Hydrogen in a hard sphere with an electric field

In atomic units and without spin, H = ½p² − 1/r + 0.6z in the continuum ball r < 3, with ψ = 0 at its wall. Enclose E, the lowest level with L_z = 1. Levels are counted within that sector.

Bounds are rounded outwards (lower ones and floors down, upper ones up). Gaps come from the printed numbers.

Split off U = 0.6z, which is at least −1.8 in the ball. The rest separates, and local energies bound its first levels:
level | orbital | at least | with U = −1.8
1 | 2p | 0.481 | −1.319
2 | 3d | 1.292 | −0.508
3 | 4f | 2.203 | 0.403
4 | 3p | 2.516 | 0.716
5 | 5g | 3.237 | 1.437

Try f = r(3 − r)Y(1, 1), where Y(ℓ, m) are normalized spherical harmonics with Condon–Shortley signs.
  zY(1, 1) = r[(√5/5)Y(2, 1)], and ⟨r⟩ = 15/8.
With ⟨½p²⟩ = 7/6 and ⟨1/r⟩ = 7/12, E ≤ 7/6 − 7/12 ≤ 0.584, and the variance is 0.7507. Temple's bound E ≥ ⟨H⟩ − variance/(ρ − ⟨H⟩) needs a floor ρ under level 2 but above ⟨H⟩, and −0.508 is too low.

To raise it, replace U by sU − 1.8(1 − s), so that every level rises with s. A floor ρ for one level then stays valid at larger s. There, each negative root of (H − ρ)v = μ(H − ρ)²v in a basis gives a floor ρ + 1/μ for one of the levels below (Lehmann). With 105 polynomials, and each s chosen beforehand from their Ritz values:
s | floor used | new floors, from level 1 | seconds, given the matrices
0.35 | 1.437 for level 5 | −0.722, 0.108, 1.028, 1.336 | 0.006
0.5 | 1.336 for level 4 | −0.485, 0.364, 1.292 | 0.007
1 | 1.292 for level 3 | 0.228, 1.178 | 0.006
With ρ = 1.178 as the floor for level 2, the single function f gives about 0.5833 − 0.7507/0.5947, so E ≥ −0.7. Three orthogonal functions, each normalized, do better:
function | row of H | row of H² | coefficient
r(3 − r)Y(1, 1) | 0.583, 0.495, 0.520 | 1.0910, 3.1043, 1.2124 | 10
r(3 − r)(r − 15/8)Y(1, 1) | 0.495, 2.883, 0.241 | 3.1043, 15.5933, 1.7441 | −2
r²(3 − r)Y(2, 1) | 0.520, 0.241, 1.500 | 1.2124, 1.7441, 4.7069 | −1
That mixture has ⟨H⟩ ≈ 42.096/105 ≈ 0.401, ⟨H²⟩ ≈ 34.7365/105 ≈ 0.3308 and variance 0.170, so 0.18 ≤ E ≤ 0.41.

Lehmann's lower bound is Temple's for the best mixture. Here it and Ritz's upper bound use polynomials in r, x, y and z that vanish at the wall, and Δ ≈ 0.949 is the distance to level 2.
degree | functions | Lehmann from 1.178 | Ritz | gap/Δ | seconds, given the matrices
2 | 1 | −0.7 | 0.6 | 1.4 | 0.004
3 | 3 | 0.18 | 0.30 | 0.13 | 0.003
4 | 6 | 0.226 | 0.239 | 0.014 | 0.004
5 | 10 | 0.2284 | 0.2296 | 0.0013 | 0.005
6 | 15 | 0.228774 | 0.228856 | 8.6e-5 | 0.005
8 | 28 | 0.22881289 | 0.22881339 | 5.3e-7 | 0.006
The first floor, −0.508, is below E itself.

The best function has ⟨z⟩ ≈ −0.792 (f has 0), and its largest weights are 0.7586 on Y(1, 1), 0.2198 on Y(2, 1), 0.0206 on Y(3, 1), 9.1e-4 on Y(4, 1) and 2.3e-5 on Y(5, 1) (uncertified).

Scaling the applied field:
factor | steps in s | level 2's floor before | after | lower | upper
0.1 | 1 | 1.112 | 1.291 | 0.47855 | 0.47856
0.3 | 1 | 0.752 | 1.282 | 0.45714 | 0.45715
0.7 | 3 | 0.032 | 1.236 | 0.35357 | 0.35358
1 | 3 | −0.508 | 1.178 | 0.22881 | 0.22882
1.3 | 4 | −1.048 | 1.099 | 0.07042 | 0.07043